Band bottom of a rhombohedral array of quantum dots with space group R3

A particle in the infinite continuum has H = −∇²/(4π²) + V. The cell is spanned by two unit vectors 120° apart and a perpendicular one of length 3, with extra translations (2/3, 1/3, 1/3) and (1/3, 2/3, 2/3). With centres in fractional coordinates, V = −0.5 in balls of radius 0.13 centred at (0, 19/60, 13/30), (1/60, 0.35, 0.1) and (19/60, 0, 13/30); V = −0.5 in a ball of radius 0.26 centred at (0, 0, 7/12); and V = 0 elsewhere. Bound its least energy E₀.

Bounds are rounded outwards (lower ones down, upper ones up), and each term in a sum's upper bound is rounded up. Percentage widths come from the printed numbers.

The balls fill f = 9×(4π/3)×0.13³/(3×√3/2) ≈ 0.03188 and 3×(4π/3)×0.26³/(3×√3/2) ≈ 0.08501 of the cell. So ⟨V⟩ ≈ −0.058445, its variance is σ² ≈ 0.02581, and −0.5 ≤ E₀ ≤ −0.0584. Wave vectors are listed in the reciprocal basis, so exp(2πi G·r) is periodic for integers G = (h, j, l) with j + l − h divisible by 3, and |G|² = (4/3)[h² + hj + j² + (1/12)l²]. The ground state is periodic, and every wave but the constant has kinetic energy t = |G|² ≥ 1. Temple's bound is ⟨V⟩ − σ²/(1 − 0.5 − ⟨V⟩) ≥ −0.1047. Capping all those t at 1 lowers H to 1 + V minus the projector on the constant. So E is a lower bound if 1 + V − E is positive, with harmonic mean at least 1. At E = −0.0978 that mean is 1/(0.03188/0.5978 + 0.08501/0.5978 + 0.88311/1.0978) ≈ 1.00003.

The Fourier coefficients are V(G) = Σ V f F S, where F = 3(sin x − x cos x)/x³ at x = 2π|G| × radius, and S is the mean of exp(−2πi G·r) over the centres. Let w sum |V(G)|² over a set of equivalent G, so that by Parseval the w total σ². Off the constant, H ≥ t − 0.5, so by the Schur complement any E below 0.5 with Σ w/(t − 0.5 − E) ≤ ⟨V⟩ − E is a lower bound. Try E = −0.0712, with F and w calculated from unrounded values:

G | count | t | x | F | S | w | w/(t − 0.4288) ≤
(0, 0, 3) | 2 | 1 | 0.82, 1.63 | 0.935, 0.757 | −0.309 − 0.951i, i | 0.000692 | 0.00122
(1, 0, 1) | 6 | 13/9 | 0.98, 1.96 | 0.907, 0.664 | −0.057 − 0.025i, −0.866 + 0.5i | 0.004963 | 0.00489
(0, 1, 2) | 6 | 16/9 | 1.09, 2.18 | 0.886, 0.599 | 0.042 + 0.046i, 0.5 − 0.866i | 0.003815 | 0.00283
(1, 0, 4) | 6 | 28/9 | 1.44, 2.88 | 0.807, 0.381 | −0.006 + 0.062i, −0.5 − 0.866i | 0.001455 | 0.00055
(1, 1, 0) | 6 | 4 | 1.63, 3.27 | 0.757, 0.268 | −0.494 − 0.857i, 1 | 0.000819 | 0.00023
(0, 0, 6) | 2 | 4 | 1.63, 3.27 | 0.757, 0.268 | −0.809 + 0.588i, −1 | 0.000996 | 0.00028
(0, 1, 5) | 6 | 37/9 | 1.66, 3.31 | 0.751, 0.255 | 0.031 − 0.054i, 0.866 + 0.5i | 0.000711 | 0.00020
(2, −1, 3) | 6 | 5 | 1.83, 3.65 | 0.704, 0.166 | 0.968 + 0.205i, i | 0.00123 | 0.00027
(1, 1, 3) | 6 | 5 | 1.83, 3.65 | 0.704, 0.166 | −0.662 + 0.735i, i | 0.001735 | 0.00038

The remaining 0.00939, or 36% of σ², has t ≥ 49/9 and adds at most 0.00188. The total, 0.01273, is under ⟨V⟩ − E ≥ 0.01275, so E₀ ≥ −0.0712, which beats −0.0978.

Now keep all waves below t = Λ, and write [g] for a function's matrix in them. Schur's bound subtracts ([V²] − [V]²)/(Λ − 0.5 − E) from [V]. Capping the kinetic energy at Λ replaces [V] by [1/(Λ + V − E)]⁻¹ − Λ + E, since a positive g is at least [1/g]⁻¹. Either way, E is a lower bound if t plus that matrix has no eigenvalue below E.

waves | Λ | Ritz (upper) | Schur | capped | width/(⟨V⟩ − E₀) | time
1 | 1 | −0.058 | −0.102 | −0.098 | 398% | 3 ms
15 | 28/9 | −0.0657 | −0.0729 | −0.0724 | 67% | 5 ms
53 | 52/9 | −0.0679 | −0.0700 | −0.0699 | 20% | 10 ms
139 | 12 | −0.06821 | −0.06896 | −0.06895 | 7.4% | 50 ms
405 | 208/9 | −0.06846 | −0.06869 | −0.06869 | 2.3% | 0.9 s
1009 | 385/9 | −0.068498 | −0.068593 | −0.068592 | 0.94% | 11 s

So −0.068592 ≤ E₀ ≤ −0.068498. The table's percentages take ⟨V⟩ − E₀ as 0.010053. From 139 waves on, the width falls about as Λ^−1.6. The Ritz state has kinetic energy 0.012, and 3.3% and 13% of its weight in the two sets of balls, which fill 3.2% and 8.5%.

Second-order perturbation theory has Σw/t ≈ 0.00069 + 0.00344 + 0.00215 + 0.00047 + 0.00020 + 0.00025 + 0.00017 + 0.00025 + 0.00035, plus at most 0.00173. Its energy, in [−0.0682, −0.0664], is provably too high.

At other strengths:

V scaled by | ⟨V⟩ | capped, one wave | E₀ from 405 waves
−1 | 0.0584 | 0.0400 | [0.05102, 0.05120]
0.25 | −0.0146 | −0.0164 | [−0.01518, −0.01515]
1 | −0.0584 | −0.0978 | [−0.06869, −0.06846]
4 | −0.2338 | −1.1956 | [−0.5317, −0.5261]